Sums of squares for a spin-½ chain of period two with YXY, XZ and YY terms

Each cell n ∈ ℤ has two spins ½, with Pauli matrices (Xₙ, Yₙ, Zₙ) and (X′ₙ, Y′ₙ, Z′ₙ), and

H = Σₙ [Y′ₙXₙ₊₁Y′ₙ₊₁ − XₙZ′ₙ + 0.5 YₙY′ₙ].

Bound the ground-state energy per cell, e, by writing H as a constant plus squares.

Bounds are rounded outwards (lower ones down, upper ones up), but values after ≈ are rounded to the nearest. Gaps come from the printed numbers, unless stated otherwise.

Term by term, e ≥ −2.5. Anticommuting terms do better: (Y′₁X₂Y′₂ − X₁Z′₁)² = 2, which leaves 0.5Y₁Y′₁, so e ≥ −√2 − 0.5 ≥ −1.915.

A square A†A has a nonnegative mean, and a Pauli string's lies in [−1, 1]. Write ≃ for equality once summed over translates.
A = 10 + 9Z₁X′₁ + 5Y′₁X₂Y′₂ has A†A = 206 + 180Z₁X′₁ + 100Y′₁X₂Y′₂.
B = 10 − 6X₂Z′₂ + 3Y₂Y′₂ + 5Y′₁X₂Y′₂ has B†B = 170 − 120X₂Z′₂ + 60Y₂Y′₂ − 36Z₂X′₂ + 100Y′₁X₂Y′₂ ≃ 170 − 120X₁Z′₁ + 60Y₁Y′₁ − 36Z₁X′₁ + 100Y′₁X₂Y′₂.
The summand of H is then ≃ (1/600) A†A + (1/120) B†B − 44/25, so e ≥ −44/25 ≈ −1.7600.

A better choice:
C = 11 − 4X₁Z′₁ + 6Z₁X′₁ + 8Y′₁X₂Y′₂ − 3Y′₁Y₂Z′₂ has C†C = 246 − 88X₁Z′₁ − 48Y₁Y′₁ + 132Z₁X′₁ + 48Z₂X′₂ + 176Y′₁X₂Y′₂ − 66Y′₁Y₂Z′₂ ≃ 246 − 88X₁Z′₁ − 48Y₁Y′₁ + 180Z₁X′₁ + 176Y′₁X₂Y′₂ − 66Y′₁Y₂Z′₂.
D = 11 − 8X₂Z′₂ + 8Y₂Y′₂ − 7Z₂X′₂ + 6Y′₁X₂Y′₂ + Y′₁Y₂Z′₂ has D†D = 335 − 288X₂Z′₂ + 288Y₂Y′₂ − 294Z₂X′₂ + 146Y′₁X₂Y′₂ + 106Y′₁Y₂Z′₂ ≃ 335 − 288X₁Z′₁ + 288Y₁Y′₁ − 294Z₁X′₁ + 146Y′₁X₂Y′₂ + 106Y′₁Y₂Z′₂.
The summand of H is then ≃ 0.00375 C†C + 0.00233 D†D − 1.70305 + 0.00104 X₁Z′₁ + 0.00896 Y₁Y′₁ + 0.01002 Z₁X′₁ − 0.00018 Y′₁X₂Y′₂ + 0.00052 Y′₁Y₂Z′₂, so e ≥ −1.72377, after subtracting the sizes of the leftover strings.

Matrix-product states of bond dimension χ give e ≤ −1.6983 (χ = 2) and −1.702288 (χ = 4 to 32). From its unrounded means, the best has ⟨C†C⟩ = 3.5 and ⟨D†D⟩ = 1.78. With their weights these contribute 0.0131 + 0.0041 = 0.0172 to its excess of about 0.0215 over −1.72377, and the leftover strings the rest. The best product state found has −1.325023, which puts the correlation energy at about 0.377265. Gaps to −1.702288 below are fractions of that.

A semidefinite program finds the best squares built from all strings, of limited length, in a window of sites (ordered 1, 1′, 2, …), with leftover terms of H bounded by their size:

most factors | most sites spanned | window | strings | e ≥ | gap | time
1 | 1 | 4 | 13 | −2.5 | 211% | 0.02 s
1 | 1 | 12 | 37 | −2.5 | 211% | 0.01 s
2 | 2 | 4 | 40 | −1.717 | 3.9% | 0.03 s
2 | 2 | 10 | 112 | −1.7070 | 1.2% | 0.04 s
2 | 3 | 6 | 100 | −1.7038 | 0.40% | 0.04 s
3 | 3 | 4 | 112 | −1.717 | 3.9% | 0.04 s
3 | 3 | 6 | 208 | −1.7034 | 0.29% | 0.07 s
2 | 3 | 10 | 184 | −1.70308 | 0.21% | 0.06 s
3 | 3 | 8 | 304 | −1.70242 | 0.035% | 0.1 s
3 | 3 | 12 | 496 | −1.702335 | 0.012% | 0.2 s
3 | 4 | 6 | 397 | −1.7034 | 0.29% | 0.2 s
4 | 4 | 6 | 640 | −1.7034 | 0.29% | 0.4 s
4 | 4 | 8 | 1024 | −1.70239 | 0.027% | 1 s

So −1.702335 ≤ e ≤ −1.702288. The lower bound comes from the row (3, 3, 12), by a separate certificate that is not printed. The row (3, 3, 12) falls from −1.702335 to −1.70243 when the squares may not use Y′ₙZₙ₊₁ anywhere, −1.702372 without XₙZ′ₙ, −1.702364 without Y′ₙXₙ₊₁Y′ₙ₊₁, −1.702363 without the identity and −1.702356 without YₙY′ₙ. Dropping Zₙ, XₙY′ₙ or Y′ₙYₙ₊₁Y′ₙ₊₁ alone widens its unrounded gap by under 8%. Other strings, which it uses no more than these, were not tested.

uncertified mean | best row's optimum | trial state
Y′ₙXₙ₊₁Y′ₙ₊₁ | −0.409 | −0.408
XₙZ′ₙ | 0.839 | 0.839
YₙY′ₙ | −0.909 | −0.910
ZₙX′ₙ | −0.909 | −0.910
Y′ₙYₙ₊₁Z′ₙ₊₁ | −0.353 | −0.353